The order of the low levels of LiHe₂H⁶⁺ (line with spacings R, 2R and R, R = 1.25 bohr)

Two electrons move in the continuum around fixed nuclei: He(1), Li, He(2) and H lie on a line in that order, with spacings R, 2R and R, where R = 1.25. In atomic units Ĥ = h₁ + h₂ + 1/r₁₂, with h = −∇²/2 − 2/r_He(1) − 3/r_Li − 2/r_He(2) − 1/r_H. Energies omit the nuclear repulsion, 2/1.25 + 6/1.25 + 6/2.5 + 3/3.75 + 4/3.75 + 2/5 ≈ 11.067. The point group is C∞v, of whose rotations about the z axis only multiples of 45° are used to sort the states. Levels are numbered 1¹Σ⁺, 2¹Σ⁺, … in each sector. How much of their order can be proved?

Bounds are rounded outwards (lower ones down, upper ones up). Gaps come from the printed numbers.

The states of h below −1.82 are counted by the eigenvalues above 1 of its Birman–Schwinger kernel. Expanding that in 1540 Sturmians, with a bound on the rest, shows that eigenvalue number 19 is at most 0.966, so there are only 18: 8×σ + 4×π + δ. Gaussian orbitals |i⟩ approximate those, and 5×σ + 3×π more allow for correlation. Bounds on their residuals prove h ≥ Σ eᵢ|i⟩⟨i| − 1.82(1 − P), where P projects on all 29. These are the main ones used below, with their radius about the centre of charge, their mean inverse distance from each kind of centre (which shows where they sit) and their e:

orbital | √⟨r²⟩ | ⟨1/r_He(1)⟩ | ⟨1/r_Li⟩ | ⟨1/r_He(2)⟩ | ⟨1/r_H⟩ | e
1σ | 1.05 | 0.88 | 2.93 | 0.39 | 0.26 | −7.214
2σ | 1.99 | 2.06 | 1.02 | 0.32 | 0.22 | −4.828
3σ | 1.90 | 0.32 | 0.43 | 1.97 | 0.80 | −4.533
1π | 1.69 | 0.69 | 0.92 | 0.37 | 0.25 | −3.352
4σ | 1.7 | 0.45 | 0.84 | 0.67 | 0.51 | −3.248
5σ | 2.5 | 0.46 | 0.52 | 0.60 | 0.73 | −2.665
2π | 2.2 | 0.41 | 0.47 | 0.62 | 0.43 | −2.583

Without repulsion a configuration has its bare energy, the sum of its e. A state with an electron outside P is only known to lie above −7.214 − 1.82 = −9.034, a ceiling on every bound from these orbitals. Bazley's projection restores part of the repulsion: by Cauchy–Schwarz, 1/r₁₂ is at least the operator that is (Q r₁₂ Q)⁻¹ on a set Q of configurations and 0 elsewhere, so that replacement lowers every level. Here Q holds all 841 products, and the true Ĥ in the same space gives upper bounds (32 s). Each gap is relative to the level's distance below the one-electron ion at −7.213.

level | leading configuration (uncertified) | its bare energy | lower | upper | gap
1¹Σ⁺ | (1σ)² 95% | −7.214 − 7.214 = −14.428 | −12.899 | −12.763 | 2.5%
1³Σ⁺ | 1σ 3σ 81% | −7.214 − 4.533 = −11.747 | −11.374 | −11.368 | 0.14%
2¹Σ⁺ | 1σ 3σ 92% | −7.214 − 4.533 = −11.747 | −11.365 | −11.359 | 0.14%
2³Σ⁺ | 1σ 2σ 81% | −7.214 − 4.828 = −12.042 | −11.252 | −11.238 | 0.35%
3¹Σ⁺ | 1σ 2σ 88% | −7.214 − 4.828 = −12.042 | −11.042 | −10.970 | 1.9%
3³Σ⁺ | 1σ 4σ 92% | −7.214 − 3.248 = −10.462 | −9.882 | −9.870 | 0.45%
1³Π | 1σ 1π 96% | −7.214 − 3.352 = −10.566 | −9.833 | −9.813 | 0.77%
4¹Σ⁺ | 1σ 4σ 80% | −7.214 − 3.248 = −10.462 | −9.819 | −9.786 | 1.3%
1¹Π | 1σ 1π 90% | −7.214 − 3.352 = −10.566 | −9.758 | −9.717 | 1.6%
4³Σ⁺ | 1σ 5σ 81% | −7.214 − 2.665 = −9.879 | −9.473 | −9.458 | 0.67%
5¹Σ⁺ | 1σ 5σ 72% | −7.214 − 2.665 = −9.879 | −9.445 | −9.416 | 1.3%
2³Π | 1σ 2π 94% | −7.214 − 2.583 = −9.797 | −9.371 | −9.353 | 0.84%
2¹Π | 1σ 2π 91% | −7.214 − 2.583 = −9.797 | −9.362 | −9.339 | 1.1%

The same calculation puts every other level at −9.114 or above, so exactly 5·1 + 2·2 + 4·3 + 2·6 = 33 states lie lower, counting each level's spin and spatial degeneracy. The proved order is 1¹Σ⁺ < 1³Σ⁺ < 2¹Σ⁺ < 2³Σ⁺ < 3¹Σ⁺ < 3³Σ⁺ < {1³Π, 4¹Σ⁺} < 1¹Π < 4³Σ⁺ < 5¹Σ⁺ < {2³Π, 2¹Π}, with overlapping enclosures in braces. Repulsion puts 2¹Σ⁺ below 3¹Σ⁺, although 1σ 3σ starts 0.295 above 1σ 2σ.

Separate Temple–Lehmann bounds with correlated Gaussians, listed only where they beat Bazley's and at least halve the gap, narrow 1¹Σ⁺ to [−12.7740556, −12.7740136], 2¹Σ⁺ to [−11.36066, −11.36027], 3¹Σ⁺ to [−10.97890, −10.97839] and 1³Π to [−9.81798, −9.81610].

Where one configuration makes up at least half of both a triplet and a singlet of the same symmetry, the best of these enclosures test Hund's rule. The means are those of the pure configuration in each spin:

configuration | levels | ⟨r₁₂⟩ | ⟨1/r₁₂⟩ | singlet − triplet | lower level
1σ 3σ | 1³Σ⁺, 2¹Σ⁺ | 2.66, 2.65 | 0.406, 0.421 | [0.00734, 0.01373] | triplet
1σ 2σ | 2³Σ⁺, 3¹Σ⁺ | 1.43, 1.25 | 0.797, 1.08 | [0.25910, 0.27361] | triplet
1σ 4σ | 3³Σ⁺, 4¹Σ⁺ | 1.95, 1.90 | 0.642, 0.787 | [0.051, 0.096] | triplet
1σ 1π | 1³Π, 1¹Π | 1.49, 1.36 | 0.798, 0.956 | [0.05810, 0.10098] | triplet
1σ 5σ | 4³Σ⁺, 5¹Σ⁺ | 2.71, 2.71 | 0.470, 0.505 | [0.013, 0.057] | triplet
1σ 2π | 2³Π, 2¹Π | 2.50, 2.50 | 0.464, 0.474 | [−0.009, 0.032] | undecided